Bounds from concavity in the Hubbard model on the diamond lattice at n = 1

Spin-½ electrons move on an infinite three-dimensional lattice with sites A and B in each cell. Each cell's bonds, with the far end's cell offset in brackets, are A–B, B–A(1,0,0), B–A(0,1,0), B–A(0,0,1). Each site has four bonds.

  H = −Σ_bonds t T_ij + Σ_sites (U/2) q_i²,

with T_ij = Σ_σ (c†_iσ c_jσ + h.c.) and q_i = n_i − 1. Here t = 1 and U = 10. There is n = 1 electron per site, and e is the ground-state energy per site. What do energy bounds at other values of U prove about w = ⟨∂H/∂U⟩ per site, in any ground state at U = 10?

Bounds on e and w are rounded outwards (lower ones down, upper ones up), and a tiny safety margin can shift even round values. Gaps come from the printed numbers.

Here w = 0.5⟨q_i²⟩, averaged over equivalent terms. The ground state at U = 10 is a trial state at any other U, so e(U) ≤ e(10) + (U − 10)w. A lower bound at a larger U therefore limits w from below, and one at a smaller U from above.

Lower bounds come from Anderson's argument. In a symmetry-averaged state equivalent terms have equal means, so one cell of H has the same mean as any cluster operator h with the same total coefficient for each type of term. That mean is at least the lowest level of h over all particle numbers. All sites are equivalent. The coefficients are optimized on the sites A000 B000 A001 A010, and then on A011 B011 A012 A021 B101 B110 A111 B111, there with T_ij and S_i·S_j allowed on further pairs (S_i the spin at i), in 3 s a point. Sites are named by position, so B100 is site B of cell (1,0,0). Upper bounds are from mean-field states or rods in matrix-product states of bond dimension up to 64. The gap between the two is given relative to the energy that the upper bound gains over uncorrelated sites, filled at random so as to minimize just the on-site terms. These have energy 0.

At U = 10, with sites numbered from 1 as listed, the coefficients on four sites round to
  h = −4(T_12 + T_23 + T_24)/3 + 1.38(q_1² + q_3² + q_4²)/3 + 8.62 q_2².
With 0, 1, 2, … electrons the lowest levels are about 10.00, 0.77, −1.07, −1.42, −1.744, −1.42, −1.07, 0.77, 10.00. The proved minimum gives e ≥ −1.7441/2 ≥ −0.873.

At U = 20, the coefficients on four sites round to
  h = −4(T_12 + T_23 + T_24)/3 + 2.7(q_1² + q_3² + q_4²)/3 + 17.3 q_2².
The levels are about 20.00, 2.38, 0.66, −0.12, −0.867, −0.12, 0.66, 2.38, 20.00. The proved minimum gives e ≥ −0.8672/2 ≥ −0.434.

The table's other lower bounds, including all those on 8 sites, come from separate certificates that are not shown. Unless stated otherwise, what follows uses the better lower bound in each row.
U | lower bound, 4 sites | lower bound, 8 sites | upper bound | gap
0 | −2.310 | −2.001 | – | –
2.5 | −1.768 | −1.457 | – | –
5 | −1.376 | −1.058 | −0.723 | 46%
7.5 | −1.090 | −0.778 | – | –
10 | −0.873 | −0.593 | −0.388 | 53%
15 | −0.592 | −0.388 | – | –
20 | −0.434 | −0.285 | −0.198 | 44%
30 | −0.276 | −0.184 | – | –
40 | −0.201 | −0.136 | – | –

The chords from U = 10 are:
  to 0: w ≤ (−0.388 + 2.001)/10 ≤ 0.162
  to 2.5: w ≤ (−0.388 + 1.457)/7.5 ≤ 0.143
  to 5: w ≤ (−0.388 + 1.058)/5 ≤ 0.134
  to 7.5: w ≤ (−0.388 + 0.778)/2.5 ≤ 0.156
  to 15: w ≥ (−0.388 + 0.388)/5 ≥ 0.000
  to 20: w ≥ (−0.285 + 0.388)/10 ≥ 0.010
  to 30: w ≥ (−0.184 + 0.388)/20 ≥ 0.010
  to 40: w ≥ (−0.136 + 0.388)/30 ≥ 0.008
So 0.010 ≤ w ≤ 0.134, from U = 20 and 5. The trial state has 0.037 (uncertified). With four sites the range is 0.006 to 0.184. The short chord to 15 is not the best, and over so small a step the gap 0.205 amounts to 0.041 in w.

At U = 5 the best chords go to 15 and 0: w ≥ (−0.388 + 0.723)/10 ≥ 0.033 and w ≤ (−0.723 + 2.001)/5 ≤ 0.256, against 0.120 in the trial state.
At U = 20 the best chords go to 40 and 15: w ≥ (−0.136 + 0.198)/20 ≥ 0.003 and w ≤ (−0.198 + 0.388)/5 ≤ 0.038, against 0.010 in the trial state.
These two ranges overlap, so they do not prove that w changes at all. Concavity also fills in the table: e(12.5) is at least the average of −0.593 and −0.388, so at least −0.491, and at most −0.388 + 2.5 × (0.134) ≤ −0.053.